Counting the vibrational levels of ⁶⁴Zn–²⁰Ne

Let ρ = r/(4.2 Å) > 0 be the scaled separation in ⁶⁴Zn–²⁰Ne, and u = 1/ρ. Without rotation, in cm⁻¹,

H = −B d²/dρ² + V, B = 0.06275, V = −7u⁶ − 126.6u⁸ + 146.4u¹⁰ − 36.6u¹² + 3.9u¹⁴.

B belongs to the reduced mass 15.23 daltons. V was fitted to counterpoise-corrected CCSD(T) energies in a diffuse triple-zeta basis from 3.8 to 8.5 Å (rms error 0.9% of the depth), so its coefficients are not the true long-range constants. The rounded numbers define H, whose continuum starts at 0.

Bound the number N of negative eigenvalues, and the scattering length of this model. All claims are about this model, not about experiment.

Bounds on the scattering length, and figures marked "at least" or "at most", are rounded outwards (lower ones down, upper ones up).

The substitution ψ(ρ) = ρφ(u) turns ⟨H⟩/B into ∫(φ′² + qφ²)du, where bound states have φ(0) = 0, and

q = V/(Bu⁴) ≈ −111.6u² − 2018u⁴ + 2333u⁶ − 583.3u⁸ + 62.15u¹⁰.

The long tail is now a finite well, since q ≥ 0 beyond u ≈ 1.11097. Bargmann's bound is the integral of u|q| over that well, about 42.48 + 632.23 − 676.78 + 167.06 − 18.31 = 146.68, so N ≤ 146.

The curve Au¹⁰ − Cu⁶ is solvable at zero energy, by u·exp(−√(A/B)u⁴/4) times Laguerre polynomials, and gains a level each time C/√(AB) passes 5, 13, 21, …. It lies under V for A = 33 and C = 53.21, as 46.21 − 126.6u² + 113.4u⁴ − 36.6u⁶ + 3.9u⁸ ≥ 0. Then C/√(AB) = 36.98, so N ≤ 4.

By Sturm's oscillation theorem, N is the number of nodes of the solution of φ″ = qφ that decays into the repulsive wall; it need not vanish at u = 0. Enclose q between staircases and integrate from a point beyond which q ≥ 0. The higher staircase, started with φ = 0, raises H and can only lose nodes. The lower one, started with φ′ = 0, can only gain them. On 8 steps of 0.14, with the phase 0.14√(−q) of each step in units of π:

u | q at most | phase | nodes so far | q at least | phase | nodes so far
1.12 to 0.98 | 40 | – | 0 | −347 | 0.83 | 1
0.98 to 0.84 | −346 | 0.83 | 1 | −406 | 0.90 | 2
0.84 to 0.7 | −296 | 0.77 | 1 | −398 | 0.89 | 3
0.7 to 0.56 | −166 | 0.57 | 2 | −297 | 0.77 | 3
0.56 to 0.42 | −70 | 0.37 | 2 | −167 | 0.58 | 4
0.42 to 0.28 | −20 | 0.20 | 3 | −71 | 0.38 | 4
0.28 to 0.14 | −2 | 0.06 | 3 | −21 | 0.20 | 5
0.14 to 0 | 0 | – | 3 | −3 | 0.08 | 5

These staircases give 3 ≤ N ≤ 5. Once the two counts agree, no level crosses zero between the staircases, and the scattering length −4.2φ′(0)/φ(0) Å lies between theirs. Starting from u = 1.4:

steps | N | scattering length (Å) | time
16 | 3 to 4 | no bound | 40 ms
64 | 4 | [10, 22] | 200 ms
256 | 4 | [12.9, 15.2] | 10 ms
1024 | 4 | [13.70, 14.24] | 50 ms
4096 | 4 | [13.89, 14.03] | 200 ms

So ⁶⁴Zn–²⁰Ne has exactly 4 vibrational levels in this model. Bargmann's integral is 36.7 times that, and the solvable curve is sharp. The semiclassical count, the integer part of ∫√(−q)du/π + 3/8 = 4.265, is right. Gribakin and Flambaum's estimate of the length is 6.52437(1 − tan 3.7647081π) = 12.47 Å, which is too low by at least 1.4 Å. Some other isotopes, with 4096 steps:

pair | B | semiclassical | N | scattering length (Å)
⁶⁴Zn–²¹Ne | 0.06048 | 4.34 | 4 | [11.92, 12.03]
⁶⁸Zn–²¹Ne | 0.05958 | 4.37 | 4 | [11.237, 11.332]
⁶⁴Zn–²²Ne | 0.05841 | 4.41 | 4 | [10.390, 10.480]
⁶⁶Zn–²²Ne | 0.05795 | 4.42 | 4 | [10.064, 10.153]

Gaps and ratios use the printed bounds unless stated. Intermediate decimals and uncertified values are each rounded from full precision.